Hydrogen in a spherical cavity with a harmonic potential: local-energy bounds

In atomic units, H = −½∇² − 1/r + 0.125r² acts in the 3D continuum region r < 1.5, with ψ = 0 at r = 1.5. Bound E, the lowest level with ℓ = 0, from both sides. Levels are counted within that sector.

Bounds, including intermediate ones, are rounded outwards (lower ones down, upper ones up). Gaps and shortfalls come from the printed numbers.

The term 0.125r² is at least 0. Removing the wall at r = 1.5 lowers every level, to the Coulomb level n = 1, so E ≥ −1²/(2·1²) = −0.5000. A share 0.48 of the kinetic energy holds −1/r above its level n = 1, −0.5/0.48. The other 0.52 sees the empty cavity, whose lowest level exceeds 2.193, so E ≥ 0.52·2.193 − 0.5/0.48 ≥ 0.09869. The tangent 1/r ≤ (1/8)/r² + 2 turns the empty cavity's Bessel order 1/2 into 0. That function's first positive zero exceeds 2.404, so E ≥ 2.404²/4.5 − 2 ≥ −0.7158.

Put r = 1.5x and write the radial function as f(x). On 0 < x < 1,
  Hf = [−64x f″ − 128f′ − (192 − 81x³)f]/(288x).
The boundary condition is f(1) = 0. If f > 0 inside, E lies between the extremes of the local energy e = Hf/f (Barta). For e to stay finite, f needs f′(0) = −(3/2)f(0) (the cusp) and f″(1) = −2f′(1).

Degree 2 allows:
  f = (1 − x)(2 − x) = 2 − 3x + x²,
  f′ = −3 + 2x,
  f″ = 2,
  288x·Hf = 192x − 192x² + 162x³ − 243x⁴ + 81x⁵,
  e = (64 + 54x² − 27x³)/(192 − 96x).
Expand both polynomials in x^j(1 − x)^(3 − j):
j | numerator | denominator | ratio
0 | 64 | 192 | 0.333
1 | 192 | 480 | 0.400
2 | 246 | 384 | 0.641
3 | 91 | 96 | 0.948
The denominators are positive, so f has no other zero and e is a weighted mean of the ratios. Rows 0 and 3 prove 0.333 ≤ E ≤ 0.948.

Degree 4 does better:
  f = (1 − x)(30 − 15x − 4x² + 3x³) = 30 − 45x + 11x² + 7x³ − 3x⁴,
  f′ = −45 + 22x + 21x² − 12x³,
  f″ = 22 + 42x − 36x²,
  288x·Hf = 4416x − 7488x² + 4926x³ − 3069x⁴ + 891x⁵ + 567x⁶ − 243x⁷,
  e = (1472 − 1024x + 618x² − 405x³ − 108x⁴ + 81x⁵)/(2880 − 1440x − 384x² + 288x³).
Expand both polynomials in x^j(1 − x)^(5 − j):
j | numerator | denominator | ratio
0 | 1472 | 2880 | 0.5111
1 | 6336 | 12960 | 0.4889
2 | 11242 | 22656 | 0.4962
3 | 10025 | 19296 | 0.5195
4 | 4200 | 8064 | 0.5208
5 | 634 | 1344 | 0.4717
Rows 5 and 4, rounded outwards, prove 0.4717 ≤ E ≤ 0.5209.

The next level in the sector is Δ ≈ 6.23 higher. Polynomials fitted to flatten e about a numerical solution's energy, checked exactly, give:
degree | lower | upper | gap/Δ | seconds
4 | 0.490 | 0.515 | 0.0040 | 0.01
6 | 0.5024 | 0.5039 | 2.4e-4 | 0.01
8 | 0.503139 | 0.503157 | 2.9e-6 | 0.01
10 | 0.50314783 | 0.50314805 | 3.5e-8 | 0.02

At E ≈ 0.5031 the eigenfunction's series begins 1 − 1.5x + 0.373x² + 0.190x³ − 0.00738x⁴, and f/30 begins 1 − 1.5x + 0.367x² + 0.233x³ − 0.1x⁴. The printed f of degree 4 has ⟨r⟩ ≈ 0.6708, against 0.6705 for the eigenfunction (both uncertified). Its bounds are 0.0079 Δ apart, while its mean energy is only 2.0e-7 Δ above E (from unrounded values). The comparison bounds fall short of the best upper bound by 0.16 Δ (free atom), 0.065 Δ (shared kinetic energy) and 0.20 Δ (inverse-square tangent).

Local-energy bounds on the same level with ∂ψ/∂r = −σψ at r = 1.5:
σ | lower | upper
0 | −0.9212 | −0.9211
0.7 | −0.5038 | −0.5037
7 | 0.2718 | 0.2719
∞ (ψ = 0) | 0.5031 | 0.5032
The level crosses zero between σ = 0.7 and 7.